A band-filling lower bound for the Hubbard model on the face-centred cubic lattice at n = 3/4

Spin-½ electrons move on an infinite three-dimensional lattice. The bond vectors, in the lattice basis, are (1,0,0), (0,1,0), (0,0,1), (1,0,−1), (1,−1,0), (0,1,−1). Each site has twelve bonds.

  H = −Σ_bonds t T_ij + Σ_sites U d_i,

with T_ij = Σ_σ (c†_iσ c_jσ + h.c.), n_i = n_i↑ + n_i↓ and d_i = n_i↑ n_i↓. Here t = 1 and U = 4. There are n = 3/4 electrons per site, and e is the ground-state energy per site. How well does Pauli's principle for the Hubbard operators bound e?

Bounds are rounded outwards (lower ones down, upper ones up), and a tiny safety margin can shift even round values. Gaps and percentages come from the printed numbers.

All sites are equivalent, so a ground state averaged over lattice symmetries and spin rotations has ⟨n_iσ⟩ = 3/8. Split c_σ into ξ_σ = c_σ(1 − n_−σ) and η_σ = c_σ n_−σ. Their mean anticommutators are 5/8 and 3/8, with no cross term. On a site Σ_σ η†η = 2d and ξ†η = 0, so for any μ and λ, H − μN is a quadratic form in (ξ, η). Each level ε of the hopping matrix gives it the block [[ε − μ, ε − λ], [ε − λ, ε − μ + 2]]. Since 0 ≤ A†A ≤ {A, A†} for any sum A of these operators, the matching block of occupations lies between 0 and diag(5/8, 3/8). Its least energy f is the sum of the negative eigenvalues of that diagonal matrix times the form's block. They solve E² − τE + D = 0, with τ the product's trace and D its determinant. With both spins,
  e ≥ 0.75μ + 2 avg f(ε),
where avg is the mean over the levels.

The band is ε = −2 cos k₁ − 2 cos k₂ − 2 cos k₃ − 2 cos(k₁ − k₃) − 2 cos(k₁ − k₂) − 2 cos(k₂ − k₃). Let w sum the products of t over the walks of j steps from the origin to each site. By j:
    1: 1 on (−1,0,0), (−1,0,1), (−1,1,0), (0,−1,0), (0,−1,1), (0,0,−1), (0,0,1), (0,1,−1), (0,1,0), (1,−1,0), (1,0,−1), (1,0,0). Σw² = 12.
    2: 12 on (0,0,0); 4 on 18 sites; 2 on 24 sites; 1 on 12 sites. Σw² = 540.
    3: 48 on (0,0,0); 45 on 12 sites; 24 on 6 sites; 18 on 24 sites; 12 on 12 sites; 9 on 24 sites; 6 on 8 sites; 3 on 48 sites; 1 on 12 sites. Σw² = 42240.
    4: 540 on (0,0,0); 360 on 12 sites; 288 on 6 sites; 204 on 24 sites; 148 on 12 sites; 96 on 24 sites; 72 on 8 sites; 52 on 48 sites; 36 on 6 sites; 24 on 36 sites; 16 on 24 sites; 12 on 24 sites; 6 on 24 sites; 4 on 48 sites; 1 on 12 sites. Σw² = 4038300.
    5: 4320 on (0,0,0); 3520 on 12 sites; 2640 on 6 sites; 2080 on 24 sites; 1600 on 12 sites; 1240 on 24 sites; 960 on 8 sites; 710 on 48 sites; 480 on 6 sites; 405 on 12 sites; 370 on 24 sites; 280 on 24 sites; 220 on 24 sites; 160 on 24 sites; 115 on 48 sites; 100 on 24 sites; 50 on 48 sites; 40 on 12 sites; 30 on 24 sites; 25 on 24 sites; 20 on 24 sites; 10 on 48 sites; 5 on 48 sites; 1 on 12 sites. Σw² = 423550512.
The moment M_j = avg ε^j is (−1)^j w at the start, and M_2j = Σw². These and longer walks give M_1 = 0, M_2 = 12, M_3 = −48, M_4 = 540, M_5 = −4320, M_6 = 42240, M_7 = −403200 and M_8 = 4038300.

A site's |t| add up to 12, so x = ε/12 lies in [−1, 1], and any polynomial p(x) ≤ f there gives a bound. It suffices that p ≤ 0, p ≤ τ and p² − τp + D ≥ 0, which exact root isolation confirms. The mean of x^j is M_j/12^j.
  μ = −0.3, λ = −1.1: τ = ε + 1.05, D = 0.09375ε − 0.121875, p = −9.943x² + 4.511x − 0.512, and −0.225 + 2(−0.512 − 9.943 × 1/12) gives e ≥ −2.9062.
  μ = 0.9, λ = 0.1: τ = ε − 0.15, D = 0.09375ε − 0.234375, p = −5.354x⁴ − 13.88x³ − 12.475x² + 7.441x − 0.875, and 0.675 + 2(−0.875 − 12.475 × 1/12 − 13.88 × (−1/36) − 5.354 × 5/192) gives e ≥ −2.6620.
  μ = 0.1, λ = −0.8: τ = ε + 0.65, D = 0.046875ε − 249/1280, p = −30.807x⁶ − 16.249x⁵ + 29.381x⁴ + 9.171x³ − 15.126x² + 4.41x − 0.418, and 0.075 + 2(−0.418 − 15.126 × 1/12 + 9.171 × (−1/36) + 29.381 × 5/192 − 16.249 × (−5/288) − 30.807 × 55/3888) gives e ≥ −2.5687.
For the last, with each entry rounded from its exact value:
ε | τ | D | roots | f | p
−12 | −11.350 | −0.757 | −11.416, 0.066 | −11.416 | −14.302
−9 | −8.350 | −0.616 | −8.423, 0.073 | −8.423 | −8.434
−6 | −5.350 | −0.476 | −5.438, 0.088 | −5.438 | −5.688
−3 | −2.350 | −0.335 | −2.485, 0.135 | −2.485 | −2.486
0 | 0.650 | −0.195 | −0.223, 0.873 | −0.223 | −0.418
3 | 3.650 | −0.054 | −0.015, 3.665 | −0.015 | −0.026
6 | 6.650 | 0.087 | 0.013, 6.637 | 0 | −0.001
9 | 9.650 | 0.227 | 0.024, 9.626 | 0 | −1.792
12 | 12.650 | 0.368 | 0.029, 12.621 | 0 | −19.638

Upper bounds come from trial states. Uncorrelated sites, filled at random so as to minimize just the on-site terms, have energy 0. A Hartree–Fock state with no appreciable local spins and about equal densities on all sites gives e ≤ −2.1576. Separate rods holding 13/24 of the bonds, in matrix-product states of bond dimension 50, give e ≤ −1.5001. A gap is the distance from a lower bound to −2.1576, relative to the energy 2.1576 gained over the uncorrelated sites.

Higher degrees use longer walks:
highest degree allowed | μ | λ | lower bound | gap | seconds
2 | −0.3 | −1.1 | −2.9062 | 35% | 0.3
4 | 0.9 | 0.1 | −2.6620 | 23% | 0.3
6 | 0.1 | −0.8 | −2.5687 | 19% | 0.4
8 | 0.3 | −0.52 | −2.4706 | 15% | 0.3
12 | 0.37 | −0.38 | −2.4116 | 12% | 0.8
16 | 0.32 | −0.43 | −2.3972 | 11% | 0.6
24 | 0.36 | −0.48 | −2.3856 | 11% | 2

Bounding the two parts of H separately gives −2.7601 for the free band (at degree 24) and 0 for the on-site term, a gap of 28%. The table's last row closes 62% of that. With λ = μ, so that no multiple of ξ†η = 0 is added to H − μ Σ c†c, degree 24 gives −2.5906 in place of −2.3856.

Anderson's bound instead spreads one cell of H − μN over equivalent terms of an operator h on the sites 001 010 011 100 101 110, numbered from 1, and takes its lowest level over all particle numbers. Sites are named by position, so 100 is the site at (1,0,0). The best weights, at μ = 0.63, round to
  h = −6(T_12 + T_13 + T_14 + T_15 + T_23 + T_24 + T_26 + T_35 + T_36 + T_45 + T_46 + T_56)/12 + 4(d_1 + d_2 + d_3 + d_4 + d_5 + d_6)/6 − 0.63(n_1 + n_2 + n_3 + n_4 + n_5 + n_6)/6.
With 0, 1, 2, … electrons the lowest levels are about 0.00, −2.11, −4.111, −4.118, −4.129, −4.130, −3.81, −3.47, −3.14, −1.76, −0.38, 1.18, 2.74. The proved minimum gives e ≥ −4.1298 + 0.63 × 0.75 = −3.6573. A separate certificate, not shown, has less rounded coefficients, and its own minimum over all particle numbers gives −3.6571.
Below, U varies, and new upper bounds are from mean-field states.
U | separate parts | degree 24 | cluster | upper bound
1 | −2.7601 | −2.6345 | −3.9059 | −2.5794
2 | −2.7601 | −2.5330 | −3.8177 | −2.4388
4 | −2.7601 | −2.3856 | −3.6571 | −2.1576
8 | −2.7601 | −2.2048 | −3.3898 | −1.6529
16 | −2.7601 | −2.0104 | −3.0112 | −1.2489
The cluster never beats the degree-24 bound here.

Result: −2.3856 ≤ e ≤ −2.1576, a gap of 11%. The lower bound comes from band filling at degree 24, by a separate certificate that is not shown.